Freezing one spin at a time: a lower bound for a C₁₄H₁₂ dianion with two hexagons in the Hubbard model

The neutral parent is C₁₄H₁₂, with the SMILES C=Cc1ccc(C=C)c2ccccc12. Its 14 carbons, numbered in that order, have one π orbital each, and the 15 bonds are 1–2–…–8, 9–10–11–12–13–14, 3–14, 6–9 and 9–14. The Hamiltonian is H = −t Σ hᵢⱼ + U Σ nᵢ↑nᵢ↓, where hᵢⱼ = Σσ (c†ᵢσ cⱼσ + h.c.) hops along a bond. Here t = 1 and U = 2, so energies are in units of t.

We bound E₀, the lowest energy of this finite lattice model with 16 π electrons, from below using only 14×14 matrices.

Bounds are rounded outwards (lower ones down, upper ones up), unless marked “about”. Gaps and percentages come from the printed numbers.

The Hückel levels are ±2.414, ±1.732 (twice), ±1 (three times) and ±0.414, so 16 free electrons close a shell below a gap of 0.586. Minimizing the one-body part and the interaction separately gives about −13.76. From above, the best determinant found gives −8.553 and a matrix-product state of bond dimension 200 gives E₀ ≤ −9.413, a correlation energy of 0.860.

Every multiplet has a state with eight electrons of each spin. Write H = H↑ + H↓, where H↑ has the up spins' one-body terms and half of the interaction. The down electrons don't move in H↑ (a Falicov–Kimball model), so its minimum is found by freezing them on eight atoms, raising those by 1, and filling the lowest eight levels. H↓ has the same minimum. There are 3,003 patterns, in 1,519 symmetry classes, and all were bounded in interval arithmetic in 0.1 s. These are the lowest eight and the highest two. A bond is cut if just one of its ends holds a frozen electron.

frozen on | equivalent patterns | bonds cut | moving electrons there | energy ≥
{2, 5, 7, 9, 10, 11, 12, 14} | 2 | 10 | 3.45 | −5.0454
{2, 4, 7, 9, 10, 11, 12, 14} | 2 | 10 | 3.45 | −5.0401
{2, 4, 7, 9, 10, 11, 13, 14} | 2 | 10 | 3.45 | −5.0333
{2, 5, 7, 9, 10, 11, 13, 14} | 2 | 10 | 3.46 | −5.0282
{2, 4, 5, 7, 9, 10, 12, 14} | 2 | 12 | 3.47 | −5.0223
{2, 3, 5, 7, 9, 10, 12, 14} | 2 | 11 | 3.44 | −5.0098
{2, 4, 5, 7, 9, 11, 12, 14} | 1 | 12 | 3.52 | −5.0095
{2, 4, 7, 9, 10, 11, 12, 13} | 2 | 9 | 3.47 | −5.0050
{1, 2, 3, 6, 7, 8, 9, 10} | 2 | 5 | 4.00 | −4.4539
{1, 2, 3, 4, 5, 7, 8, 10} | 2 | 5 | 4.09 | −4.4362

With {2, 5, 7, 9, 10, 11, 12, 14} frozen, the filled levels are −1.919, −1.346, −1.152, −0.618, −0.464, −0.170, −0.105 and 0.729, and the next is 1.618. Before rounding, the filled levels add up to the table's first energy, so E₀ ≥ 2×(−5.0454) = −10.0908. That closes 84% of the distance from −13.76 to the upper bound and leaves 79% of the correlation energy.

Nothing yet makes the frozen and the moving electrons share one density, as the two spins do at Sᶻ = 0 in any multiplet. Adding Σ wᵢ(nᵢ↑ − nᵢ↓) to H↑ and subtracting it from H↓ leaves H unchanged, and keeps the halves mirror images. A moving electron now pays wᵢ and a frozen one −wᵢ. The table gives mean densities per spin and atom for the pattern above, each rounded on its own, and tuned values of w, with w₁ = 0.

equivalent atoms | frozen | moving | trial state | w
1, 8 | 0 | 0.82 | 0.61 | 0
2, 7 | 1 | 0.36 | 0.56 | −0.08
3, 6 | 0 | 0.73 | 0.62 | −0.06
4, 5 | 1/2 | 0.55 | 0.57 | −0.05
9, 14 | 1 | 0.46 | 0.53 | −0.1
10, 13 | 1/2 | 0.60 | 0.58 | −0.07
11, 12 | 1 | 0.48 | 0.54 | −0.08

lowest patterns now | bonds cut | filled levels' sum ≥ | Σw over the pattern | energy ≥
{3, 5, 7, 8, 9, 10, 11, 13} | 11 | −5.3824 | −0.51 | −4.8724
{3, 5, 7, 8, 9, 11, 12, 13} | 11 | −5.3888 | −0.52 | −4.8688
{2, 4, 5, 7, 9, 10, 12, 14} | 12 | −5.4773 | −0.61 | −4.8673
{3, 5, 6, 7, 8, 9, 11, 13} | 10 | −5.3645 | −0.5 | −4.8645
{2, 5, 7, 8, 9, 10, 12, 14} | 11 | −5.4244 | −0.56 | −4.8644
{1, 2, 4, 7, 9, 10, 12, 14} | 11 | −5.4240 | −0.56 | −4.8640

So E₀ ≥ 2×(−4.8724) = −9.7448, and the gap shrinks by 51%, to 39% of the correlation energy. For other U and electron numbers N the same steps give:

U | N | a lowest pattern at w = 0 | bonds cut | E₀ ≥ | with tuned w | E₀ ≤ (determinant)
−4 | 16 | {1, 3, 5, 7, 8, 9, 11, 13} | 14 | −41.257 | −41.116 | −38.503
0.5 | 16 | {2, 5, 7, 9, 10, 11, 12, 14} | 10 | −15.684 | −15.533 | −15.450
4 | 16 | {2, 3, 4, 6, 9, 10, 12, 14} | 8 | −3.859 | −3.444 | −0.562
8 | 16 | {2, 3, 4, 6, 9, 10, 12, 14} | 8 | 6.114 | 6.792 | 10.262
16 | 16 | {2, 3, 4, 6, 9, 10, 12, 14} | 8 | 23.514 | 24.179 | 27.410
2 | 14 | {1, 3, 5, 7, 9, 11, 13} | 15 | −13.149 | −13.149 | −11.599
2 | 18 | {3, 4, 6, 9, 10, 11, 12, 13, 14} | 4 | −6.093 | −5.614 | −4.405